Is there a gap in a four-state chain with the moves 10 ↔ 20, 13 ↔ 31 ↔ 32 and 21 ↔ 22?

Each site of an infinite chain has the states |0⟩, |1⟩, |2⟩, |3⟩, and H = Σhᵢ, where hᵢ acts on 2 consecutive sites as P₁ + P₂ + P₃ + (1/2)P₄, with orthogonal projectors on
P₁: 2|10⟩ − 3|20⟩
P₂: 2|13⟩ + 3|31⟩ − |32⟩
P₃: 3|21⟩ − |22⟩
P₄: |02⟩
Bound Δ, the infimum of the positive spectrum over all finite defects and domain walls between zero-energy states.

All bounds are rounded outwards (lower ones down, upper ones up). The percentage width comes from the printed bounds, as does the percentage after “at least”, which is rounded down.

The moves conserve the counts N(1) + N(2) and N(3). Up to period 3, the repeating patterns on which no term acts are 0, 1, 3, 03, 003 and 033.

Upper bounds. H maps a finite defect in such patterns only to other shapes and positions of it, and any positive level among these is at least Δ (z is the Bloch phase per step, tried at ±1). A search of hundreds of defects for low levels gave these examples:
- …111 000… and …111 2 000… form a closed class, which stays in place. On it 13H = [[4,−6], [−6,9]]. Here there is 1 zero mode, and the next level is 1.
- …000 2 333… cannot move. On it H = 1/2.
- …000 1 000… and …000 2 000… form a closed class, which stays in place. On it 26H = [[8,−12], [−12,31]]. Here the lowest level is (39 − √1105)/52 ≤ 0.1108.
- …111 3 111… reaches more than 1000 shapes. Keeping 3, 10, 40, 200, 1000 of them, always adding the narrowest neighbour (widths up to 3, 5, 7, 9, 11), and minimizing ⟨H²⟩/⟨H⟩, which ignores zero modes, gives Δ ≤ 0.0702, 0.06686, 0.06645, 0.06644, 0.06643, the last at z = −1.

On 3 sites, h₁+h₂ splits the strings on which it acts into connected classes. Those with the lowest nonzero levels are:
002 (and 2 more with this spectrum): 1/2
010 020: [[8,−12], [−12,31]]/26, characteristic polynomial 26x² − 39x + 4, eigenvalues (39 − √1105)/52, (39 + √1105)/52
021 022 (and 1 more with this spectrum): [[14,−3], [−3,6]]/10, eigenvalues 1/2, 3/2
113 131 132 311 312 321 322: [[20,30,−10,0,0,0,0], [30,65,−15,30,0,−10,0], [−10,−15,25,0,30,0,−10], [0,30,0,45,0,−15,0], [0,0,30,0,45,0,−15], [0,−10,0,−15,0,68,−21], [0,0,−10,0,−15,−21,12]]/70, characteristic polynomial x³(x − 1)²(98x² − 196x + 71), eigenvalues 0 (×3), (14 − 3√6)/14, 1 (×2), (14 + 3√6)/14
130 310 320: [[52,78,−26], [78,173,−123], [−26,−123,139]]/182, characteristic polynomial x(182x² − 364x + 101), eigenvalues 0, 0.333, 1.67
133 313 323 331 332: [[4,6,−2,0,0], [6,13,−3,6,−2], [−2,−3,1,0,0], [0,6,0,9,−3], [0,−2,0,−3,1]]/14, eigenvalues 0 (×3), 4/7, 10/7
210 220: [[157,−99], [−99,103]]/130, characteristic polynomial 130x² − 260x + 49, eigenvalues 0.211, 1.79
213 223 231 232: [[83,−21,30,−10], [−21,7,0,0], [30,0,45,−15], [−10,0,−15,5]]/70, characteristic polynomial x²(35x² − 70x + 26), eigenvalues 0 (×2), (35 − 3√35)/35, (35 + 3√35)/35

A short certificate, checked exactly, is M = 0.4{h₁,h₂} + 0.6{h₂,h₃} + {h₁,h₃} + ΣᵢΣ_P aᵢ(P) g(P) Pᵢ ≥ 0, where h = Σg(P) P:
projector | g | a₁, a₂, a₃ | g − Σa
P₁ | 1 | 0.001, 0.45, 0.532 | 0.017
P₂ | 1 | 0.2, 0.5, 0.283 | 0.017
P₃ | 1 | 0.222, 0.48, 0.281 | 0.017
P₄ | 1/2 | 0.2, 0.25, 0.033 | 0.017
The anticommutators have total weight 1 at each distance up to 2, as in H², and farther terms commute and have products ≥ 0. So the translates of M add up to at most H² − 0.017H, and Δ ≥ 0.017.

Lower bounds. Let εₘ be the least nonzero level of m consecutive terms with open ends. Terms more than 1 apart commute, so their products are ≥ 0, and ‖h‖ ≤ 1. Squaring the block and adding its translates, as Knabe did, then gives Δ ≥ (mεₘ − 1)/(m − 1), which no length below makes positive. More flexibly, a semidefinite program makes Σᵢⱼhᵢhⱼ/(m − |i − j|) − γΣhᵢ/m + Y⊗1 − 1⊗Y ≥ 0 on the block, where Y acts on the excited states of m − 1 terms, within each class of strings that they connect. Over all translates Y cancels and only distant products are missing, so H² ≥ γH and Δ ≥ γ.
m | largest matrix | εₘ ≥ | in the class of | unknowns in Y | γ | seconds
2 | 7 | 0.1107 | 010 | 4 | fails (≈ −0.057) | 0.02
3 | 17 | 0.1107 | 0010 | 46 | 0.0469 | 0.1
4 | 49 | 0.1107 | 00010 | 426 | 0.0652 | 0.7
5 | 129 | 0.1107 | 000010 | 3849 | 0.06626 | 17

What mattered at m = 4. Each version of that inequality is limited by a worst block state (uncertified), whose products at distance 0, 1, … add up to about the best γ, in units of its energy. With Y = 0 it has 9, 25, 41, 25% of its energy on successive terms, whereas Y forces equal shares.
version | % of its energy in the leading parts of h | products by distance | γ
Y = 0 | P₂: 66, P₁: 25, P₃: 9 | 1.000, −1.138, ≈0, ≈0 | none
no products beyond distance 1 | P₂: 86, P₃: 13, P₁: 1 | 1.0000, −0.9703 | 0.0296
full | P₂: 92, P₃: 8, the rest: <1 | 1.0000, −0.9496, 0.0141, 0.0008 | 0.0652

So 0.06626 ≤ Δ ≤ 0.06643, a width of 0.26% of the upper bound. The level ε₅ exceeds Δ by at least 66%.